Handy–Bessis bounds for the well 0.1 exp(2x) + 6 exp(x) − 0.5 exp(−x) + 0.25 exp(−2x)

A particle on the whole line has H = ½p² + V, with V = 0.1 exp(2x) + 6 exp(x) − 0.5 exp(−x) + 0.25 exp(−2x) and ħ = m = 1. Bound the lowest level, E₀.

Bounds, including derived ones, are rounded outwards (lower ones down, upper ones up). Widths and widening factors come from the printed numbers.

In z = eˣ the potential is 0.1z² + 6z − 0.5z⁻¹ + 0.25z⁻², and a prime is d/dx = z d/dz. The lowest state has no node, so μₜ = ∫zᵗψ dx are the moments of a positive measure. For a test function h, (H − E)h = R with
  R = −0.5h″ + (0.1z² + 6z − 0.5z⁻¹ + 0.25z⁻² − E)h.
At E = E₀, ∫Rψ dx = 0. Taking h = zᵗ for any integer t gives
  0.1μₜ₊₂ + 6μₜ₊₁ − [0.5t² + E]μₜ − 0.5μₜ₋₁ + 0.25μₜ₋₂ = 0
With μ₀ = 1, in terms of E, μ₁, μ₋₁ and μ₂,
  μ₋₂ = 4E − 24μ₁ + 2μ₋₁ − 0.4μ₂
  μ₋₃ = −24 + 8E − 48.4μ₁ + 6μ₋₁ + 4Eμ₋₁ − 0.8μ₂
  μ₃ = 5 + 5μ₁ + 10Eμ₁ − 2.5μ₋₁ − 60μ₂
  μ₋₄ = −48.4 + 48E + 16E² − 288.8μ₁ − 96Eμ₁ + 4μ₋₁ + 16Eμ₋₁ − 4.8μ₂ − 1.6Eμ₂

Their Hankel matrix must be positive, also when weighted by z. Where that fails, some h has R > 0, which the integral above forbids at E₀. At E = 3.2,
  h = z² − 5z + 7.9 − 1.6z⁻¹ + 0.1z⁻²
  h″ = 4z² − 5z − 1.6z⁻¹ + 0.4z⁻²
  R = 0.1z⁴ + 5.5z³ − 34.41z² + 65.24z − 32.12 + 1.32z⁻¹ + 2.255z⁻² − 0.45z⁻³ + 0.025z⁻⁴
R is positive for z > 0, with minimum 0.074 at z ≈ 0.363. As h > 0 too, the local energy E + R/h exceeds E, and E₀ > 3.2 (Barta).
At E = 3.7,
  h = z⁴ − 10z³ + 38z² − 63z + 47.6 − 12z⁻¹ + 1.4z⁻² − 0.08z⁻³ + 0.002z⁻⁴
  h″ = 16z⁴ − 90z³ + 152z² − 63z − 12z⁻¹ + 5.6z⁻² − 0.72z⁻³ + 0.032z⁻⁴
  R = 0.1z⁶ + 5z⁵ − 67.9z⁴ + 303.2z³ − 584.59z² + 527.5z − 206.98 + 19.242z⁻¹ + 9.4402z⁻² − 3.032z⁻³ + 0.3666z⁻⁴ − 0.021z⁻⁵ + 0.0005z⁻⁶
R is positive for z > 0, with minimum 0.066 at z ≈ 0.348. Also h > 0, so E₀ > 3.7.
At E = 6,
  h = z³ − 6z² + 13.3z − 10.87 + 2.4z⁻¹ − 0.2z⁻² + 0.006z⁻³
  h″ = 9z³ − 24z² + 13.3z + 2.4z⁻¹ − 0.8z⁻² + 0.054z⁻³
  R = 0.1z⁵ + 5.4z⁴ − 45.17z³ + 126.213z² − 148.18z + 71.45 − 8.0394z⁻¹ − 2.2815z⁻² + 0.637z⁻³ − 0.053z⁻⁴ + 0.0015z⁻⁵
R is positive for z > 0, with minimum 0.021 at z ≈ 0.936. Here h changes sign at z ≈ 0.140 and 1.18. Kept only where h < 0, so that hR < 0, the test function is a trial state of energy below E, so E₀ < 6.
The table has the best bounds found as more moments are used, each with an exactly checked h. Diagonalization guides the search for E. The interval's width is relative to the first excitation energy, E₁ − E₀ ≈ 2.99.

moments | matrix size | E₀ | width | seconds
z⁻² to z² | 3 | ≥ 2.7 | — | 0.02
z⁻³ to z³ | 4 | ≥ 2.7 | — | 0.03
z⁻⁴ to z⁴ | 5 | ≥ 3.5 | — | 0.04
z⁻⁵ to z⁵ | 6 | [3.5, 5.8] | 0.77 | 0.06
z⁻⁶ to z⁶ | 7 | [3.85, 5.6] | 0.59 | 0.06
z⁻⁷ to z⁷ | 8 | [3.87, 4.62] | 0.25 | 0.07
z⁻⁸ to z⁸ | 9 | [4.00, 4.45] | 0.15 | 0.08
z⁻¹⁰ to z¹⁰ | 11 | [4.11, 4.25] | 0.047 | 0.1
z⁻¹² to z¹² | 13 | [4.161, 4.201] | 0.013 | 0.2
z⁻¹⁴ to z¹⁴ | 15 | [4.179, 4.1885] | 0.0032 | 0.2
z⁻¹⁶ to z¹⁶ | 17 | [4.1837, 4.1860] | 7.7×10⁻⁴ | 0.3

With moments from z⁻¹⁰ to z¹⁰: leaving out the matrix weighted by z widens the interval to [3.5, 7.5], by a factor of 29.

Let E* be the lowest level for V = 0.1 exp(2x) + 6 exp(x) − 0.25 exp(−x) + 0.25 exp(−2x). With test functions h,
  R = −0.5h″ + (0.1z² + 6z − 0.25z⁻¹ + 0.25z⁻² − E)h
  0.1μₜ₊₂ + 6μₜ₊₁ − [0.5t² + E]μₜ − 0.25μₜ₋₁ + 0.25μₜ₋₂ = 0
  μ₋₂ = 4E − 24μ₁ + μ₋₁ − 0.4μ₂
  μ₋₃ = −24 + 4E − 24.4μ₁ + 3μ₋₁ + 4Eμ₋₁ − 0.4μ₂
  μ₃ = 2.5 + 5μ₁ + 10Eμ₁ − 2.5μ₋₁ − 60μ₂
At E = 4,
  h = z² − 4z + 5 − z⁻¹ + 0.06z⁻²
  h″ = 4z² − 4z − z⁻¹ + 0.24z⁻²
  R = 0.1z⁴ + 5.6z³ − 29.5z² + 47.65z − 24.744 + 2.61z⁻¹ + 1.14z⁻² − 0.265z⁻³ + 0.015z⁻⁴
R is positive for z > 0, with minimum 0.052 at z ≈ 0.400. Also h > 0, so E* > 4.
At E = 7,
  h = z³ − 7z² + 18z − 17 + 3.9z⁻¹ − 0.33z⁻² + 0.01z⁻³
  h″ = 9z³ − 28z² + 18z + 3.9z⁻¹ − 1.32z⁻² + 0.09z⁻³
  R = 0.1z⁵ + 5.3z⁴ − 51.7z³ + 169.05z² − 234.61z + 136.117 − 22.479z⁻¹ − 2.195z⁻² + 0.9425z⁻³ − 0.085z⁻⁴ + 0.0025z⁻⁵
R is positive for z > 0, with minimum 0.086 at z ≈ 1.13. Here h changes sign at z ≈ 0.142 and 1.46, so E* < 7.
Moments from z⁻¹⁶ to z¹⁶ put E* in [4.8195, 4.8231], and E* − E₀ in [0.6335, 0.6394].